An electron in a layer with an electric field: hypervirial bounds

In effective atomic units, H = −½ d²/dz² + z acts in the 1D continuum region 0 < z < 2, with ψ = 0 on both walls. The electric force is 1, towards the left wall. Use moments of the density to locate E, the lowest level, and its force on the wall at z = R = 2, meaning −∂E/∂R at fixed potential.

Bounds, including intermediate ones, are rounded outwards (lower ones down, upper ones up), and the e at which the search starts is rounded down. Gaps come from the printed numbers.

With z = 2x and e = 8E, u = ψ obeys −u″ + Qu = eu, where Q = 16x. Let ∫u² dx = 1 and w = u′(1)². For g(0) = 0, the commutator with g∂ + ∂g gives ⟨Dg⟩ = g(1)w, where Dg = ½g‴ + 2(e − Q)g′ − Q′g. So
  g = x: w = 2e − 48⟨x⟩
  g = x²: w = 4e⟨x⟩ − 80⟨x²⟩
  g = x³: w = 6e⟨x²⟩ + 3 − 112⟨x³⟩
  g = x⁴: w = 8e⟨x³⟩ + 12⟨x⟩ − 144⟨x⁴⟩
  g = x⁵: w = 10e⟨x⁴⟩ + 30⟨x²⟩ − 176⟨x⁵⟩
  g = x⁶: w = 12e⟨x⁵⟩ + 60⟨x³⟩ − 208⟨x⁶⟩
  g = x⁷: w = 14e⟨x⁶⟩ + 105⟨x⁴⟩ − 240⟨x⁷⟩
If Dg > 0 inside and g(1) ≤ 0, the two sides have opposite signs, so no level has that e. Dg is linear in e, so checking two energies excludes all between. The windows below are placed knowing the levels, from local-energy bounds.

Since z ≥ 0, and the lowest level without it is at least 1.233, E ≥ 1.233. The search therefore starts at e = 9.

g = 8x − 23x² + 14x³ has g(1) = −1 and
  Dg = e(16 − 92x + 84x²) + 42 − 384x + 1840x² − 1568x³.
At e = 9 that is 186 − 1212x + 2596x² − 1568x³, which stays above 1.9 on 0 < x < 1, coming closest near x = 1.
At e = 11 that is 218 − 1396x + 2764x² − 1568x³, which stays above 0.43 on 0 < x < 1, coming closest near x = 0.37.
This excludes 9 ≤ e ≤ 11.

g = 2x − 5x² − 14x³ + 47x⁴ − 45x⁵ + 15x⁶ has g(1) = 0 and
  Dg = e(4 − 20x − 84x² + 376x³ − 450x⁴ + 180x⁵) − 42 + 468x − 950x² + 2468x³ − 6768x⁴ + 7920x⁵ − 3120x⁶.
At e = 11 that is 2 + 248x − 1874x² + 6604x³ − 11718x⁴ + 9900x⁵ − 3120x⁶, which stays above 1.9 on 0 < x < 1, coming closest near x = 0.
At e = 15 that is 18 + 168x − 2210x² + 8108x³ − 13518x⁴ + 10620x⁵ − 3120x⁶, which stays above 0.41 on 0 < x < 1, coming closest near x = 0.40.
This excludes 11 ≤ e ≤ 15.

g = 10x − 269x² + 897x³ − 522x⁴ − 1173x⁵ + 1606x⁶ − 549x⁷ has g(1) = 0 and
  Dg = e(20 − 1076x + 5382x² − 4176x³ − 11730x⁴ + 19272x⁵ − 7686x⁶) + 2691 − 6744x − 13670x² − 4104x³ + 17523x⁴ + 206448x⁵ − 334048x⁶ + 131760x⁷.
At e = 25 that is 3191 − 33644x + 120880x² − 108504x³ − 275727x⁴ + 688248x⁵ − 526198x⁶ + 131760x⁷, which stays above 0.44 on 0 < x < 1, coming closest near x = 0.62.
At e = 31 that is 3311 − 40100x + 153172x² − 133560x³ − 346107x⁴ + 803880x⁵ − 572314x⁶ + 131760x⁷, which stays above 8.2 on 0 < x < 1, coming closest near x = 0.71.
This excludes 25 ≤ e ≤ 31.

Local-energy bounds show that the lowest level is the only one between e = 15 and 25, with the next Δ ≈ 30.0 higher. For each degree of g, linear programs extend chains of excluded windows inwards from those two values until the steps become small, each aimed part of the way to the known level and checked exactly. On what is left, any g with g(1) = 1 puts w between the extremes of Dg.
degree | new windows | e ≥ | e ≤ | gap/Δ | w ≥ | w ≤ | seconds
4 | 0 | 15 | 25 | 0.33 | 6 | 27 | 0.04
6 | 6 | 16.2 | 20.0 | 0.13 | 10.8 | 16.7 | 0.09
8 | 10 | 17.39 | 17.76 | 0.012 | 12.54 | 13.12 | 0.2
10 | 13 | 17.567 | 17.628 | 0.0020 | 12.814 | 12.907 | 0.3
12 | 16 | 17.5888 | 17.5910 | 7.3e-5 | 12.8465 | 12.8499 | 0.5
The best of these give 2.19860 ≤ E ≤ 2.19888, and the force w/(2R³) = w/16 lies between 0.80290 and 0.80312.

The eigenfunction has e ≈ 17.590, ⟨x⟩ ≈ 0.46524 and ⟨x²⟩ ≈ 0.24858 (uncertified), so the first relation reads w ≈ 35.180 − 22.332 ≈ 12.8.